The mixture A₄B₄C₂ in a two-dimensional trap, with Gaussian forces

Four bosons A of mass 1, four bosons B of mass 3 and two bosons C of mass 1 move in ℝ², each with p²/2m + ½mx² (ħ = ω = 1). A pair at distance r has V = 0.5 exp(−r²) for AA, V = −0.5 exp(−r²) for AB, V = −1.5 exp(−r²) for AC, V = exp(−r²) for BB, V = −0.5 exp(−r²) for BC and V = −0.5 exp(−r²) for CC. E is the ground-state energy.

Bounds, including those on the pairs' levels, are rounded outwards (lower ones down, upper ones up). The gap and percentages come from the printed numbers.

The total mass is 4 + 12 + 2 = 18. Post's identity makes H − 1 a sum of pair terms ½wp² + ½kr² + V, with k = mm′/18 and w = (m + m′)²/(18mm′). Bazley's projection certifies their levels.
pair | number | k | w | √(wk) | first order | level ≥
AA | 6 | 1/18 | 2/9 | 0.1111 | 0.1111 + 0.1667 | 0.2154
AB | 16 | 1/6 | 8/27 | 0.2222 | 0.2222 − 0.2143 | −0.0287
AC | 8 | 1/18 | 2/9 | 0.1111 | 0.1111 − 0.5000 | −0.7879
BB | 6 | 1/2 | 2/9 | 0.3333 | 0.3333 + 0.6000 | 0.8167
BC | 8 | 1/6 | 8/27 | 0.2222 | 0.2222 − 0.2143 | −0.0287
CC | 1 | 1/18 | 2/9 | 0.1111 | 0.1111 − 0.1667 | −0.1206
So E ≥ 1 + 6 × 0.2154 − 16 × 0.0287 − 8 × 0.7879 + 6 × 0.8167 − 8 × 0.0287 − 0.1206 = 0.0800.

The internal kinetic energy of A₄, B₄ and C₂ can be reshared, since any normalized mix of pᵢ − P/N, pⱼ − P′/N′ and two species' relative momentum is conjugate to r, with P and P′ their total momenta. A share s from N bosons of total mass M gives like pairs w = 4s/M, and n unlike pairs √w = Σ√(s(N − 1)²/Mn) + √((M + M′)²/18MM′n). A gives 0.051 (was 2/9) to AA, 0.46 (was 2/3) to AB and 0.489 (was 1/9) to AC; B gives 0.527 (was 2/9) to AB, 0.204 (was 2/3) to BB and 0.269 (was 1/9) to BC; C gives 0.601 (was 2/9) to AC, 0.29 (was 2/3) to BC and 0.109 (was 1/9) to CC (0.85 s to optimize).
pair | w, rounded down | √(wk) | first order | level ≥
AA | 0.051 × 1 ≥ 0.051000 | 0.05323 | 0.0532 + 0.2553 | 0.1659
AB | [√(0.46 × 9/64) + √(0.527 × 3/64) + √(1/54)]² ≥ 0.29985 | 0.2236 | 0.2236 − 0.2136 | −0.0264
AC | [√(0.489 × 9/32) + √(0.601 × 1/16) + √(1/32)]² ≥ 0.54973 | 0.1748 | 0.1748 − 0.3618 | −0.4823
BB | 0.204 × 1/3 ≥ 0.068000 | 0.1844 | 0.1844 + 0.7306 | 0.7301
BC | [√(0.269 × 3/32) + √(0.29 × 1/16) + √(49/864)]² ≥ 0.28257 | 0.2170 | 0.2170 − 0.2172 | −0.0375
CC | 0.109 × 2 ≥ 0.21800 | 0.1101 | 0.1101 − 0.1677 | −0.1232
Now E ≥ 1 + 6 × 0.1659 − 16 × 0.0264 − 8 × 0.4823 + 6 × 0.7301 − 8 × 0.0375 − 0.1232 = 1.6720.

From above take exp(−½Σar²), with a = 0.023 for AA, 0.27 for AB, 0.26 for AC, 0.23 for BB, 0.28 for BC and 0.16 for CC. A pair has ⟨r²⟩ = R and ⟨exp(−r²)⟩ = (1 + R)^(−1), where R is its resistance in a network of conductances a. Modes within A have stiffness 4 × 0.023 + 4 × 0.27 + 2 × 0.26 = 1.692, within B have stiffness 4 × 0.27 + 4 × 0.23 + 2 × 0.28 = 2.56 and within C have stiffness 4 × 0.26 + 4 × 0.28 + 2 × 0.16 = 2.48. Energies are rounded up.
pair | R | (1/2)a(1/m + 1/m′) | (1/2)kR | ⟨V⟩ | all such pairs
AA | 2/1.692 ≈ 1.182 | 0.0230 | 0.0329 | 0.2292 | 1.7106
AB | (3/4)/1.692 + (3/4)/2.56 + 1/5.399 ≈ 0.9215 | 0.1800 | 0.0768 | −0.2602 | −0.0544
AC | (3/4)/1.692 + (1/2)/2.48 + 1/3.555 ≈ 0.9262 | 0.2600 | 0.0258 | −0.7787 | −3.9432
BB | 2/2.56 ≈ 0.78125 | 0.0767 | 0.1954 | 0.5615 | 5.0016
BC | (3/4)/2.56 + (1/2)/2.48 + 1/3.644 ≈ 0.7690 | 0.1867 | 0.0641 | −0.2826 | −0.2544
CC | 2/2.48 ≈ 0.8065 | 0.1600 | 0.0225 | −0.2767 | −0.0942
With the centre of mass, E ≤ 3.3660.

So 1.6720 ≤ E ≤ 3.3660. The gap 1.6940 is 9.6% of the trial state's Σ|⟨V⟩| = 17.7, and resharing closed 48% of Post's. Gaussians of the unrounded widths overshoot the reshared levels by totals of 0.7066 for AA, 0.0913 for AB, 0.2094 for AC, 0.4219 for BB, 0.0218 for BC and 0.0042 for CC, leaving 0.2388 for the trial state's extra kinetic energy and rounding. Attraction wins, as E is below the free 10. Without the trap this state has internal energy −0.974 or less, so some of the atoms bind by themselves.

Changing only AB gives:
V for AB | A's share to AB | Post | reshared | upper
0.5 exp(−r²) | 0.13 | 6.851 | 8.947 | 10.685
−0.25 exp(−r²) | 0.366 | 2.224 | 3.857 | 5.385
−exp(−r²) | 0.596 | −4.807 | −3.060 | −1.033